Rydberg blockade on a 20-site patch of the square lattice, at detuning Δ = −1

20 atoms sit on a square grid of spacing 1 (dots are empty):
  .  .  1  2  .
  .  3  4  5  6
  7  8  9 10 11
 12 13 14 15 16
  . 17 18 19 20
A radius of 2.1 blockades 76 pairs. No such pair may be doubly excited. In units of half the Rabi frequency, H = −Σ σˣᵢ − Δk on the allowed configurations, where k counts excited atoms and Δ = −1. Bound the lowest energy E₀.

Bounds, including those on Hψ/ψ, ⟨k⟩ and the cliques' levels, are rounded outwards (lower ones down, upper ones up). Widths come from the printed bounds.

Keeping the blockade only inside the cliques {1,3,4,5,9}, {2,6,10}, {7,8,12,13}, {11,15,16,20}, {14,17,18,19} enlarges the space, which can only lower the energy. Each clique is then a superatom whose drive grows as √size, with lowest level −(−1 + √(1 + 4×5))/2 > −1.792, −(−1 + √(1 + 4×4))/2 > −1.562 and −(−1 + √(1 + 4×3))/2 > −1.303, so E₀ ≥ −1.792 − 3×1.562 − 1.303 = −7.781.

Off-diagonal elements are ≤ 0, so E₀ ≥ min Hψ/ψ for any ψ > 0 (Barta). The N(k) configurations with k excitations leave at most F(k) atoms free to be excited. Take ψ = 0.39ᵏ. Then Hψ/ψ (last column) is lowest for an excited set that leaves the most free:
k | N | such a set | its free atoms | F | −k/0.39 + k − 0.39F ≥
0 | 1 | {} | {1…20} | 20 | −7.8
1 | 20 | {1} | {6,7,8,10…20} | 14 | −7.03
2 | 114 | {1,6} | {7,8,12,13,14,15,17,18,19,20} | 10 | −7.03
3 | 218 | {1,6,7} | {14,15,17,18,19,20} | 6 | −7.04
4 | 115 | {1,6,7,17} | {15,20} | 2 | −7.04
5 | 7 | {1,6,7,14,20} | {} | 0 | −7.83
So this ψ gives E₀ ≥ −7.83. From above, ψ = 0.35ᵏ weights the rows by N×0.1225ᵏ ≈ 1, 2.45, 1.71, 0.401, 0.0259, 0.000193. The unrounded weights give ⟨k⟩ ≥ 1.284, so E₀ ≤ −(−1 + 2/0.35)⟨k⟩ ≤ −6.05.

Now let ψ be any function of k. Barta gives E₀ ≥ −7.13 if every ratio r(k) = ψ(k+1)/ψ(k) has F(k)r(k) ≤ 7.13 + k − k/r(k−1). Rounding each down:
  r(0) = 7.13/20 → 0.356
  r(1) = (7.13 + 1 − 1/0.356)/14 → 0.38
  r(2) = (7.13 + 2 − 2/0.38)/10 → 0.386
  r(3) = (7.13 + 3 − 3/0.386)/6 → 0.392
  r(4) = (7.13 + 4 − 4/0.392)/2 → 0.462
and finally 7.13 + 5 − 5/0.462 ≈ 1.3 ≥ 0. This is a tridiagonal eigenproblem with squared off-diagonals (k+1)F(k) = 20, 28, 30, 24, 10. Rayleigh's upper bound replaces F(k) by its mean (k+1)N(k+1)/N(k), giving 20, 2²×114/20 ≈ 22.8, 3²×218/114 ≈ 17.2, 4²×115/218 ≈ 8.44, 5²×7/115 ≈ 1.52.

Or each excited atom brings its own factor:
atoms | neighbours | factor | true occupation ≈
1, 7 | 1: {2,3,4,5,9} | 0.49 | 0.10
2, 12 | 2: {1,4,5,6,10} | 0.42 | 0.09
20 | 20: {11,15,16,18,19} | 0.41 | 0.09
6, 17 | 6: {2,4,5,10,11,16} | 0.42 | 0.08
3 | 3: {1,4,5,7,8,9,13} | 0.36 | 0.07
11, 18 | 11: {5,6,9,10,15,16,20} | 0.41 | 0.07
16, 19 | 16: {6,10,11,14,15,19,20} | 0.41 | 0.06
4, 8 | 4: {1,2,3,5,6,8,9,10,14} | 0.31 | 0.04
5, 13 | 5: {1,2,3,4,6,9,10,11,15} | 0.31 | 0.04
15 | 15: {5,9,10,11,13,14,16,18,19,20} | 0.28 | 0.04
10, 14 | 10: {2,4,5,6,8,9,11,14,15,16,19} | 0.28 | 0.03
9 | 9: {1,3,4,5,7,8,10,11,13,14,15,18} | 0.24 | 0.03
Of the 475 configurations, none is worse than the first of these three:
  {1,6,7,14,20} excited, none free: 5 − 2/0.49 − 1/0.42 − 1/0.28 − 1/0.41 ≥ −7.474
  {2,3,12,16,18} excited, none free: 5 − 2/0.42 − 1/0.36 − 2/0.41 ≥ −7.418
  {2,3,11,12,18} excited, none free: 5 − 2/0.42 − 1/0.36 − 2/0.41 ≥ −7.418
So E₀ ≥ −7.474, against −7.83 with one factor.

Barta's and Rayleigh's bounds, each optimized separately, with parameters counted after symmetry and widths relative to the 6.1729 that driving provably gains:
  ψ(k), from the two tridiagonal eigenvalues (5 parameters): [−7.1213, −6.0869], 17%
  a factor per excited atom (12 parameters): [−7.3937, −6.1566], 20%
  × a function of k (16 parameters): [−6.5202, −6.1633], 5.8%
  × a factor per free atom (28 parameters, 0.1 s): [−6.2193, −6.1726], 0.76%
  × pair factors at distance 2 in the blockade graph (68 parameters, 0.2 s): [−6.1927, −6.1728], 0.32%
  eigenvector (all 475 configurations): [−6.1730, −6.1729]

Eigenvectors also give E₀ ≥ −5.8713 at Δ = −1.25 and −6.4989 at −0.75. By concavity in Δ, the ground state's ⟨k⟩ lies between 4(6.1729 − 5.8713) = 1.2064 and 4(6.4989 − 6.1729) = 1.304.